Three lower bounds compared for a quadratic-plus-quartic potential in two dimensions

(a) A particle in two dimensions has H = −∇² + V with V = r⁴/2 + r²/2 (ħ²/2m = 1). E₀ is its lowest energy with angular momentum ℓ = 1. Bound E₀ by a solvable potential, by a factorization and by Temple's inequality.
(b) As in (a), with ℓ = 3.

Bounds are rounded outwards (lower ones down, upper ones up), and energy variances are rounded up. Gaps, percentages and ratios of misses come from the rounded numbers as printed.

(a) Writing ψ = re^(iθ)f(r) makes f a radial function in 4 dimensions, with ∇²f = f″ + 3f′/r and weight r³.

The harmonic potential V₀ = 16r²/9 has levels eₙ = (4/3)(4n + 4). Since
  V − V₀ + 5/6 = r⁴/2 − 23r²/18 + 5/6 = (1/2)(r² − 23/18)² + 11/648 ≥ 0
min–max gives E₀ ≥ 16/3 − 5/6 = 9/2.

For real W(r), integrating ‖f′ + Wf‖² by parts gives H = A†A + U, with A = d/dr + W and U = V + div W − W², where div W = W′ + 3W/r (it is enough to treat f that vanish near r = 0). As A†A ≥ 0, E₀ ≥ inf U, and a number lies under U if the difference can be written with no negative term. With W = br² + ar, U = (1/2 − b²)r⁴ − 2abr³ + (1/2 − a²)r² + 5br + 4a, and inf U is largest near a = 1.19 and b = 0.220. For W = r²/5 + 6r/5,
  div W = r + 24/5 and W² = r⁴/25 + 12r³/25 + 36r²/25
  U = 23r⁴/50 − 12r³/25 − 47r²/50 + r + 24/5
  U − 19/4 = 23r⁴/50 − 12r³/25 − 47r²/50 + r + 1/20 = (r − 5/4)²(23r²/50 + 67r/100 + 539/34400) + (1/1720)(r − 53/8)² ≥ 0
so E₀ ≥ 19/4 = 4.75.

Let E₁ be the next level in this sector. The harmonic potential V₀ = 9r²/4 has levels eₙ = (3/2)(4n + 4). Since
  V − V₀ + 49/32 = r⁴/2 − 7r²/4 + 49/32 = (1/2)(r² − 7/4)² ≥ 0
min–max gives E₁ ≥ 12 − 49/32 = 335/32 > 31/3. If E₁ ≥ ρ, then (H − E₀)(H − ρ) ≥ 0, so a state of mean energy η < ρ and variance σ² gives Temple's bounds η − σ²/(ρ − η) ≤ E₀ ≤ η.

For f = (1 + 2r²/5)φ with φ = e^(−r²), (H − 5)f = (r⁶/5 − 9r⁴/10 + 9r²/10 − 1/5)φ. Averaging over the normalized φ², ⟨rⁿ⁺²⟩/⟨rⁿ⟩ = (n + 4)/4, so ⟨r²⟩ = 1, ⟨r⁴⟩ = 3/2, ⟨r⁶⟩ = 3, ⟨r⁸⟩ = 15/2, ⟨r¹⁰⟩ = 45/2 and ⟨r¹²⟩ = 315/4. Then
  ‖f‖² = ⟨4r⁴/25 + 4r²/5 + 1⟩ = 6/25 + 4/5 + 1 = 51/25
  (f, (H − 5)f) = ⟨2r⁸/25 − 4r⁶/25 − 27r⁴/50 + 41r²/50 − 1/5⟩ = 3/5 − 12/25 − 81/100 + 41/50 − 1/5 = −7/100
  ‖(H − 5)f‖² = ⟨r¹²/25 − 9r¹⁰/25 + 117r⁸/100 − 17r⁶/10 + 117r⁴/100 − 9r²/25 + 1/25⟩ = 63/20 − 81/10 + 351/40 − 51/10 + 351/200 − 9/25 + 1/25 = 4/25
so η = 5 + (−7/100)/(51/25) = 1013/204 and σ² = (4/25)/(51/25) − (7/204)² < 0.0773. Thus E₀ ≥ 1013/204 − 0.0773/(31/3 − 1013/204) > 4.9512.

So 4.9512 ≤ E₀ ≤ 4.9657, a gap of 0.29% of the height above the bottom of the well. Numerically (uncertified) E₀ ≈ 4.96168. On the same scale the lower bounds 4.5000, 4.7500 and 4.9512 miss it by 9.3%, 4.3% and 0.21%, and the upper by 0.081%. Here Temple's inequality comes 0.21168/0.01048 ≈ 20 times closer than the factorization.

(b) Writing ψ = r³e^(3iθ)f(r) makes f a radial function in 8 dimensions, with ∇²f = f″ + 7f′/r and weight r⁷.

The harmonic potential V₀ = 25r²/9 has levels eₙ = (5/3)(4n + 8). Since
  V − V₀ + 13/5 = r⁴/2 − 41r²/18 + 13/5 = (1/2)(r² − 41/18)² + 19/3240 ≥ 0
min–max gives E₀ ≥ 40/3 − 13/5 = 161/15.

For real W(r), integrating ‖f′ + Wf‖² by parts gives H = A†A + U, with A = d/dr + W and U = V + div W − W², where div W = W′ + 7W/r (it is enough to treat f that vanish near r = 0). With W = br² + a, U = (1/2 − b²)r⁴ + (1/2 − 2ab)r² + 9br − a² + 7a/r, and inf U is largest near a = 1.04 and b = 0.703. For W = 7r²/10 + 1,
  div W = 63r/10 + 7/r and W² = 49r⁴/100 + 7r²/5 + 1
  U = r⁴/100 − 9r²/10 + 63r/10 − 1 + 7/r
  r(U − 277/25) = r⁵/100 − 9r³/10 + 63r²/10 − 302r/25 + 7 = (r − 4/3)²[(r − 5)²(r/100 + 19/150) + 17r/100 + 38/325] + (6241/8775)(r − 101/79)² ≥ 0
so E₀ ≥ 277/25 = 11.08.

The harmonic potential V₀ = 4r² has levels eₙ = 2(4n + 8). Since
  V − V₀ + 49/8 = r⁴/2 − 7r²/2 + 49/8 = (1/2)(r² − 7/2)² ≥ 0
min–max gives E₁ ≥ 24 − 49/8 = 143/8.

For f = φ = e^(−7r²/8), (H − 14)f = (r⁴/2 − 41r²/16)φ. Averaging over the normalized φ², ⟨rⁿ⁺²⟩/⟨rⁿ⟩ = 2(n + 8)/7, so ⟨r²⟩ = 16/7, ⟨r⁴⟩ = 320/49, ⟨r⁶⟩ = 7680/343 and ⟨r⁸⟩ = 30720/343. Then
  (f, (H − 14)f) = ⟨r⁴/2 − 41r²/16⟩ = 160/49 − 41/7 = −127/49
  ‖(H − 14)f‖² = ⟨r⁸/4 − 41r⁶/16 + 1681r⁴/256⟩ = 7680/343 − 19680/343 + 8405/196 = 10835/1372
so η = 14 − 127/49 = 559/49 and σ² = 10835/1372 − (127/49)² < 1.18. Thus E₀ ≥ 559/49 − 1.18/(143/8 − 559/49) > 11.225.

So 11.225 ≤ E₀ ≤ 11.409, a gap of 1.6% of the height above the bottom of the well. Numerically (uncertified) E₀ ≈ 11.3457. On the same scale the lower bounds 10.733, 11.080 and 11.225 miss it by 5.4%, 2.3% and 1.1%, and the upper by 0.56%. Here Temple's inequality comes 0.2657/0.1207 ≈ 2.2 times closer than the factorization.